Choosing moments to bound the energy of a seven-site cluster with 14 bonds in the attractive Hubbard model

The seven sites have one orbital each, and the 14 bonds are 1–2–…–7, 1–5, 1–7, 2–6, 2–7, 3–6, 3–7, 4–6 and 5–7. The Hamiltonian is H = −t Σ hᵢⱼ + U Σ nᵢ↑nᵢ↓, where hᵢⱼ = Σσ (c†ᵢσ cⱼσ + h.c.) hops along a bond. Here t = 1 and U = −6, so energies are in units of t.

E₀ is the lowest energy of this finite lattice model with six electrons. Which of 10 families of constraints raise a lower bound on it most cheaply?

Bounds are rounded outwards (lower ones down, upper ones up), and in the table of candidates, shares between 1.5% and 2% are rounded down. Unless stated otherwise, gaps and percentages come from the printed numbers.

The one-electron levels are −4.125, −1, −0.637, 0.762, 1 and 2 (twice), so six free electrons close a shell below a gap of 1.399, at a total of −11.52. With the interaction, the best determinant found gives E₀ ≤ −21.502, and a Lanczos vector of spin 0 over 1225 determinants gives E₀ ≤ −22.903. Their difference, 1.401, serves as the correlation energy.

A ground state makes the matrix ⟨A†B⟩ positive semidefinite for A, B in any list of operators, and has ⟨A†(Σnᵢ − 6)⟩ = 0, so the least ⟨H⟩ under these conditions is a lower bound. The first list has 1, cᵢσ, nᵢ, nᵢ↑nᵢ↓, cᵢ↑cᵢ↓, the spins Sᵢ and their adjoints. Averaging over spin rotations and the symmetry (1↔4, 2↔3, 6↔7) leaves 89 unknown moments, and the bound is −29.524, which up to rounding is the free value plus U for three pairs. No state has the optimal moments found. They make site 6 empty, single and double with probabilities p₀ = 0.709, p₁ = 0.000 and p₂ = 0.291, for which Cauchy–Schwarz limits √(⟨h₂₆⟩² + ⟨h₃₆⟩² + ⟨h₄₆⟩² + ⟨h₅₆⟩² + ⟨h₆₇⟩²) to √(8p₁)(√p₀ + √p₂) = 0.00, yet they have √(0.445² + 1.112² + 1.142² + 0.526² + 0.495²) = 1.81.

At site 1 the equations of motion are
  [c₁↑, H] = −c₂↑ − c₅↑ − c₇↑ − 6n₁↓c₁↑,
  [n₁↓c₁↑, H] = −6n₁↓c₁↑ − (n₁↓c₂↑ − S⁻₁c₂↓ + c†₂↓c₁↑c₁↓) − (n₁↓c₅↑ − S⁻₁c₅↓ + c†₅↓c₁↑c₁↓) − (n₁↓c₇↑ − S⁻₁c₇↓ + c†₇↓c₁↑c₁↓).
They suggest some of these 10 candidates, each taken together with adjoints, spin-rotated images and i ↔ j:
- Hubbard operators: nᵢ↓cᵢ↑ on the 7 sites
- bond hops: c†ᵢσ cⱼσ′ on the 14 bonds
- bond pairs: cᵢσ cⱼσ′ on the 14 bonds
- spin-dressed electrons: Sᶻᵢcⱼ↑ + S⁻ᵢcⱼ↓ on the 14 bonds
- pair-dressed holes: c†ⱼ↓cᵢ↑cᵢ↓ on the 14 bonds
- electron triples: cᵢ↑cᵢ↓cⱼ↑ on the 14 bonds
- spin-dressed Hubbard operators: Sᶻᵢ(nⱼ↓ − ½)cⱼ↑ + S⁻ᵢ(nⱼ↑ − ½)cⱼ↓ on the 14 bonds
- distant spin dressings: Sᶻᵢcₖ↑ + S⁻ᵢcₖ↓ on the 7 pairs i, k two bonds apart
- distant pairs: cᵢσ cₖσ′ on the 7 pairs i, k two bonds apart
- three-site density matrices: ρ ⪰ 0 on the 26 connected triples

Each round tries every candidate left. The table gives the share of the remaining gap that it closes, and in brackets the moments that it adds. Of those that close at least 2% and a third of the round's largest share, the best per added moment is kept. A row ends when its family is kept. We stop after six rounds. Figures for sets whose bounds aren't printed use unrounded values.

candidate | round 1 | round 2 | round 3 | round 4 | round 5 | round 6
Hubbard operators | 86% (33)
bond hops | 78% (249) | 0.1% (235) | 1% (181) | 22% (135) | 2% (135) | 1.9% (108)
bond pairs | 0% (148) | 0% (134) | 0% (111) | 22% (57) | 0% (57) | 0% (57)
spin-dressed electrons | 59% (259) | 16% (280)
pair-dressed holes | 0% (230) | 12% (286) | 27% (438)
electron triples | 0% (258) | 0% (242) | 0% (219) | 33% (66)
spin-dressed Hubbard operators | 21% (293) | 12% (280) | 15% (434) | 9% (653) | 5% (653) | 4% (793)
distant spin dressings | 15% (87) | 8% (111) | 7% (203) | 12% (246) | 15% (246)
distant pairs | 0% (49) | 0% (42) | 0% (42) | 0% (24) | 0% (24) | 0% (19)
three-site density matrices | 73% (933) | 36% (900) | 35% (736) | 44% (572) | 22% (572) | 19% (538)

round | added | moments | largest block | seconds for the kept set | E₀ ≥ | gap/correlation energy
1 | Hubbard operators | 122 | 8 | 0.04 | −23.838 | 67%
2 | spin-dressed electrons | 402 | 22 | 0.2 | −23.689 | 56%
3 | pair-dressed holes | 840 | 36 | 0.7 | −23.480 | 41%
4 | electron triples | 906 | 36 | 0.9 | −23.291 | 28%
5 | distant spin dressings | 1152 | 43 | 1.5 | −23.233 | 24%
6 | three-site density matrices | 1690 | 43 | 3.5 | −23.170 | 19%

The electron triples work together with the pair-dressed holes: they raise the bound by under 0.001 in round 3, but by 0.189 in round 4. Once the Hubbard operators are in, the gain from bond hops falls from 5.158 to under 0.001. Leaving one family out of the final set multiplies its gap by 2.6 (Hubbard operators), 1.24 (spin-dressed electrons), 1.70 (pair-dressed holes), 1.07 (electron triples), 1.13 (distant spin dressings) and 1.24 (three-site density matrices).

Here are some uncertified moments of the optima found, beside the symmetry-averaged trial state's. Spin correlations are left out where the energy needn't fix them yet.

moment | round 1 | round 2 | round 6 | trial state
⟨n₁⟩ | 0.969 | 1.010 | 1.044 | 1.064
⟨n₂⟩ | 0.894 | 0.890 | 0.879 | 0.861
⟨n₅⟩ | 1.037 | 0.992 | 1.078 | 1.138
⟨n₆⟩ | 0.618 | 0.604 | 0.537 | 0.506
⟨n₁↑n₁↓⟩ | 0.417 | 0.440 | 0.452 | 0.455
⟨n₂↑n₂↓⟩ | 0.375 | 0.374 | 0.353 | 0.337
⟨n₅↑n₅↓⟩ | 0.447 | 0.418 | 0.459 | 0.485
⟨n₆↑n₆↓⟩ | 0.224 | 0.218 | 0.179 | 0.161
⟨h₁₂⟩ | 0.663 | 0.644 | 0.590 | 0.566
⟨h₁₅⟩ | 0.733 | 0.733 | 0.707 | 0.721
⟨h₁₇⟩ | 0.717 | 0.690 | 0.679 | 0.689
⟨h₂₃⟩ | 0.720 | 0.679 | 0.736 | 0.761
⟨h₂₆⟩ | 0.514 | 0.501 | 0.483 | 0.482
⟨S₁·S₂⟩ | – | −0.023 | −0.026 | −0.026
⟨S₁·S₅⟩ | – | −0.029 | −0.033 | −0.036
⟨S₁·S₇⟩ | – | −0.029 | −0.033 | −0.033
⟨S₂·S₃⟩ | – | −0.026 | −0.037 | −0.039

The mean occupations per one-electron orbital, each rounded on its own, are:

level | round 1 | round 2 | round 6 | trial state
−4.125 | 1.923 | 1.891 | 1.849 | 1.831
−1.000 | 1.508 | 1.516 | 1.529 | 1.540
−0.637 | 1.417 | 1.397 | 1.473 | 1.512
0.762 | 0.465 | 0.511 | 0.435 | 0.392
1.000 | 0.354 | 0.356 | 0.277 | 0.241
2.000 | 0.167 | 0.165 | 0.218 | 0.241

With the multipliers checked in interval arithmetic, the families kept give −23.170 ≤ E₀ ≤ −22.903. For other values of U, here is the bracket with the first list and Hubbard operators, and the share of it that one more family closes.

U | −8 | −2 | 1 | 2 | 4 | 8 | 16
E₀ ≤ | −27.904 | −14.593 | −10.261 | −9.182 | −7.553 | −5.832 | −4.607
E₀ ≥ | −28.935 | −14.838 | −10.339 | −9.466 | −8.368 | −7.198 | −6.074
bond hops | 0% | 4% | 15% | 15% | 18% | 18% | 13%
bond pairs | 0% | 0% | 0% | 0% | 0.2% | 2% | 2%
spin-dressed electrons | 13% | 34% | 63% | 64% | 64% | 62% | 61%
pair-dressed holes | 12% | 12% | 8% | 6% | 7% | 6% | 4%
electron triples | 0% | 0% | 0% | 0% | 0% | 0% | 0%
spin-dressed Hubbard operators | 9% | 23% | 24% | 23% | 25% | 28% | 34%
distant spin dressings | 5% | 22% | 33% | 31% | 30% | 32% | 36%
distant pairs | 0% | 0% | 0% | 0% | 0% | 0% | 0%
three-site density matrices | 39% | 38% | 34% | 32% | 34% | 37% | 46%